Spectral gap of a quantum graph with eleven vertices and 19 wires

The wires are AB, AD, EF, HJ of length 1; AG, BI, CE, DF, JK of length 2; CJ, EG, EI, FH, GK of length 3; AC, BK, CD, GJ, HI of length 4. The Hamiltonian is −d²/dx², with ψ continuous and outgoing slopes that add up to zero at each vertex, so λ₁ = 0. Bound the gap λ₂. Does deleting a wire raise it or lower it?

Bounds are rounded outwards (lower ones down, upper ones up). Percentages and ratios come from the printed bounds.

No single cut disconnects the graph, so rearrangement compares it with a ring of the same length 49: λ₂ ≥ 4π²/2401 ≥ 0.0164.

From above, take ψ linear on each wire, with A = −3, B = 1, C = −8, D = −7, E = −5, F = −5, G = 6, H = 3, I = −1, J = 6, K = 12.

wire | ℓ | ∫ψ′² | ∫ψ | ∫ψ²
AB | 1 | 16 | −1 | 7/3
AC | 4 | 25/4 | −22 | 388/3
AD | 1 | 16 | −5 | 79/3
AG | 2 | 81/2 | 3 | 18
BI | 2 | 2 | 0 | 2/3
BK | 4 | 121/4 | 26 | 628/3
CD | 4 | 1/4 | −30 | 676/3
CE | 2 | 9/2 | −13 | 86
CJ | 3 | 196/3 | −3 | 52
DF | 2 | 2 | −12 | 218/3
EF | 1 | 0 | −5 | 25
EG | 3 | 121/3 | 3/2 | 31
EI | 3 | 16/3 | −9 | 31
FH | 3 | 64/3 | −3 | 19
GJ | 4 | 0 | 24 | 144
GK | 3 | 12 | 27 | 252
HI | 4 | 4 | 4 | 28/3
HJ | 1 | 9 | 9/2 | 21
JK | 2 | 18 | 18 | 168
all | 49 | 3517/12 | 5 | 4567/3

With its mean removed, λ₂ ≤ (3517/12)/(4567/3 − 5²/49) = 172333/894832 ≤ 0.1926.

On all such functions, ∫ψ′² − 0.18∫ψ² has the diagonal (2.27, 1.33, 0.5533, 1.33, 1.627, 1.473, 0.6967, 1.103, 0.5433, 1.483, 0.5433) and the off-diagonals −1.03 for ℓ = 1, −0.56 for ℓ = 2, −0.4233 for ℓ = 3 and −0.37 for ℓ = 4. Of its pivots 2.27, 0.863, 0.460, −0.250, 3.29, 2.59, 0.938, 1.00, 0.368, 0.795, 0.118, one is negative, so these functions' gap exceeds 0.18. The rest of a general ψ vanishes at the vertices, adds its energy without a cross term, and costs at least π²/16. By Cauchy–Schwarz, 1/λ₂ ≤ 1/0.18 + 16/π², so λ₂ ≥ 0.1393. Dividing the wires into equal elements, the same two arguments give:

length | nodes | lower | upper | width/upper | time
1 | 41 | 0.1633 | 0.1662 | 1.7% | 3 ms
1/2 | 90 | 0.16374 | 0.16443 | 0.42% | 5 ms
1/4 | 188 | 0.16383 | 0.16401 | 0.11% | 20 ms
1/8 | 384 | 0.163855 | 0.163899 | 0.027% | 0.1 s

On a wire of length ℓ, a solution of energy k² is fixed by its end values, which allows an exact count. The number of levels below k² is Σ⌊kℓ/π⌋ plus the number of negative Gaussian pivots of the vertex matrix with diagonal Σ cot kℓ and off-diagonals −1/sin kℓ.

Here every kℓ is below π, so only the pivots count.

k | pivots, A to K | count
0.4048 | 5.57, 2.08, 0.948, −1.65, 5.78, 4.78, 2.07, 2.37, 0.660, 1.80, 6.7×10⁻⁶ | 1
0.40481 | 5.57, 2.08, 0.948, −1.65, 5.78, 4.78, 2.07, 2.37, 0.660, 1.80, −0.00031 | 2

The count alone gives 0.1638630 ≤ λ₂ ≤ 0.1638712, and its lower bound is 10 times the first one.

Deleting a wire removes both a connection and some length. The same count is repeated for each wire.

deleted | trial ψ at its vertices | new λ₂ ≥ | new λ₂ ≤ | change of midpoint
CJ | −8, 6 | 0.12089 | 0.12090 | −26%
BK | 1, 12 | 0.15336 | 0.15337 | −6.4%
EG | −5, 6 | 0.13598 | 0.13599 | −17%
AG | −3, 6 | 0.12493 | 0.12494 | −24%
FH | −5, 3 | 0.14233 | 0.14234 | −13%
GK | 6, 12 | 0.16191 | 0.16192 | −1.2%
JK | 6, 12 | 0.12697 | 0.12698 | −23%
AC | −3, −8 | 0.16957 | 0.16958 | +3.5%
AB | −3, 1 | 0.10113 | 0.10114 | −38%
AD | −3, −7 | 0.12120 | 0.12121 | −26%
EI | −5, −1 | 0.14651 | 0.14652 | −11%
HI | 3, −1 | 0.16009 | 0.16010 | −2.3%
CE | −8, −5 | 0.14321 | 0.14322 | −13%
HJ | 3, 6 | 0.095181 | 0.095182 | −42%
BI | 1, −1 | 0.12405 | 0.12406 | −24%
DF | −7, −5 | 0.15589 | 0.15590 | −4.9%
CD | −8, −7 | 0.18123 | 0.18124 | +11%
EF | −5, −5 | 0.16533 | 0.16534 | +0.90%
GJ | 6, 6 | 0.17254 | 0.17255 | +5.3%

Among these, the largest rise is 11%, for CD, and the largest fall is 42%, for HJ.